A one-dimensional cluster A₂BC with contact forces

The real line holds two bosons A of mass 4, one particle B of mass 5 and one particle C of mass 5. H = Σpᵢ²/2mᵢ + Σgᵢⱼδ(xᵢ − xⱼ) over six pairs (ħ = 1), where g(AA) = −1, g(AB) = −1, g(AC) = 0 and g(BC) = −3. Is A₂BC stable, and where is the bottom E of its spectrum?

Decimal bounds, including those on the margin of stability, are rounded outwards (lower ones down, upper ones up). Percentages come from the printed bounds.

A pair of reduced mass μ has the cusp exp(−κ|x|), with κ = −μg: κ(AA) = 1 × 2 = 2, κ(AB) = 1 × 20/9 = 20/9, κ(AC) = 0 × 20/9 = 0 and κ(BC) = 3 × 5/2 = 15/2. So A₂ is bound at −½ × 2 × 1 = −1, AB is bound at −½ × 20/9 × 1 = −10/9 and BC is bound at −½ × 15/2 × 3 = −45/4.

Hall–Post: the internal kinetic energy is the sum of the pairs' relative ones with weights (mᵢ + mⱼ)/18, and each weight divides that pair's energy. That gives E ≥ −1/(4/9) − 2 × (10/9)/(1/2) − (45/4)/(5/9) = −485/18 ≥ −26.9445.

Barta: E is at least the least Hψ/ψ of any positive ψ. The product ψ of the six cusps cancels every δ, and decays in each gap at the rate a = Σκ of the pairs spanning it. With vᵢ = −∂ᵢ ln ψ/mᵢ, the six orderings up to reflection have
ordering | a | v | Hψ/ψ = −Σ½mv² | probability
AABC | 38/9, 40/9, 15/2 | −19/18, −1/18, −11/18, 3/2 | −361/162 − 1/162 − 605/648 − 45/8 = −2849/324 | 0.3276
AACB | 38/9, 40/9, 215/18 | −19/18, −1/18, −3/2, 43/18 | −361/162 − 1/162 − 45/8 − 9245/648 = −7169/324 | 0.2057
ABAC | 38/9, 211/18, 15/2 | −19/18, −3/2, 19/18, 3/2 | −361/162 − 45/8 − 361/162 − 45/8 = −5089/324 | 0.1242
ABCA | 38/9, 211/18, 38/9 | −19/18, −3/2, 3/2, 19/18 | −361/162 − 45/8 − 45/8 − 361/162 = −5089/324 | 0.2206
ACAB | 38/9, 211/18, 215/18 | −19/18, −3/2, −1/18, 43/18 | −361/162 − 45/8 − 1/162 − 9245/648 = −7169/324 | 0.0780
BAAC | 215/18, 211/18, 15/2 | −43/18, 1/18, 19/18, 3/2 | −9245/648 − 1/162 − 361/162 − 45/8 = −7169/324 | 0.0439
The least value, in AACB, ACAB and BAAC, proves E ≥ −7169/324 ≥ −22.1266. The probabilities go as 1/Πa, and averaging with their unrounded values gives E ≤ −16229/1044 ≤ −15.5450.

The v need not be a gradient. Squaring ∂ᵢ + mᵢvᵢ proves E ≥ −max Σ½mv² whenever the separation speeds of two neighbours, before and after their exchange, add up to at least −2g: 2 for AA, 2 for AB, 0 for AC and 6 for BC. The optimum rounds to this, with v reversed and negated in mirror images.
ordering | v | Σ½mv²
AABC | −1.36, −0.36, −0.73, 2.09 | 16.2109
AACB | −1.09, −0.09, −1.11, 2.07 | 16.1849
ABAC | −1.32, −1.34, 1.03, 1.56 | 16.1796
ABCA | −1.19, −1.44, 1.56, 1.03 | 16.222
ACAB | −0.93, −1.19, −0.17, 2.08 | 16.14385
BAAC | −2.03, −0.01, 0.99, 1.25 | 16.1689
In ABCA, for instance, AB has −0.25 + 2.25 = 2 with BACA, BC has 3 + 3 = 6 with ACBA and CA has −0.53 + 0.53 = 0 with ABAC. Hence E ≥ −16.222.

For an upper bound, let the rate in a gap depend freely on the two groups that it separates: a = 4.6 for A–ABC, 11 for B–A₂C, 8.9 for C–A₂B, 5.4 for A₂–BC and 11.8 for AB–AC.
ordering | probability | v | Σ½mv² | contacts Σga
AABC | 0.2693 | −1.15, −0.2, −0.7, 1.78 | 11.87 | −4.6 − 5.4 − 26.7 = −36.7
AACB | 0.2179 | −1.15, −0.2, −1.12, 2.2 | 17.96 | −4.6 − 33 = −37.6
ABAC | 0.1232 | −1.15, −1.44, 0.725, 1.78 | 16.80 | −4.6 − 11.8 = −16.4
ABCA | 0.2384 | −1.15, −1.44, 1.44, 1.15 | 15.66 | −4.6 − 35.4 = −40
ACAB | 0.0997 | −1.15, −1.44, 0.2, 2.2 | 20.01 | −11
BAAC | 0.0515 | −2.2, −0.2, 0.725, 1.78 | 21.15 | −11 − 11.8 = −22.8
The unrounded entries give E ≤ −15.9050, and sums of 3, 8 and 24 such functions, with identical particles told apart and then symmetrized, give −15.9606, −16.0080 and −16.0166 (1.1 s).

Against E ≤ −16.0166, relative gaps are 68% for Hall–Post, 38% for Barta and 1.1% for the unrounded v, whose bound is −16.1934 (20 ms). Uncertified, the optimum's multipliers (and the trial state) give probability 0.224 (0.250) to AABC, 0.244 (0.246) to ABCA and 0.227 (0.218) to AACB, the trial state's three likeliest orderings, while ⟨δ⟩ is 2.88 (2.86) for AA, 3.36 (3.21) for AB, 2.50 (2.65) for AC and 7.59 (7.58) for BC.

The same bound on the fragments gives thresholds of at least −12.6363 for A + ABC, −49/4 for A₂ + BC, at least −4.2960 for C + A₂B, −10/9 for AB + AC and at least −1.0001 for B + A₂C. So A₂BC is stable, by at least 3.3803, or about 21% of |E|.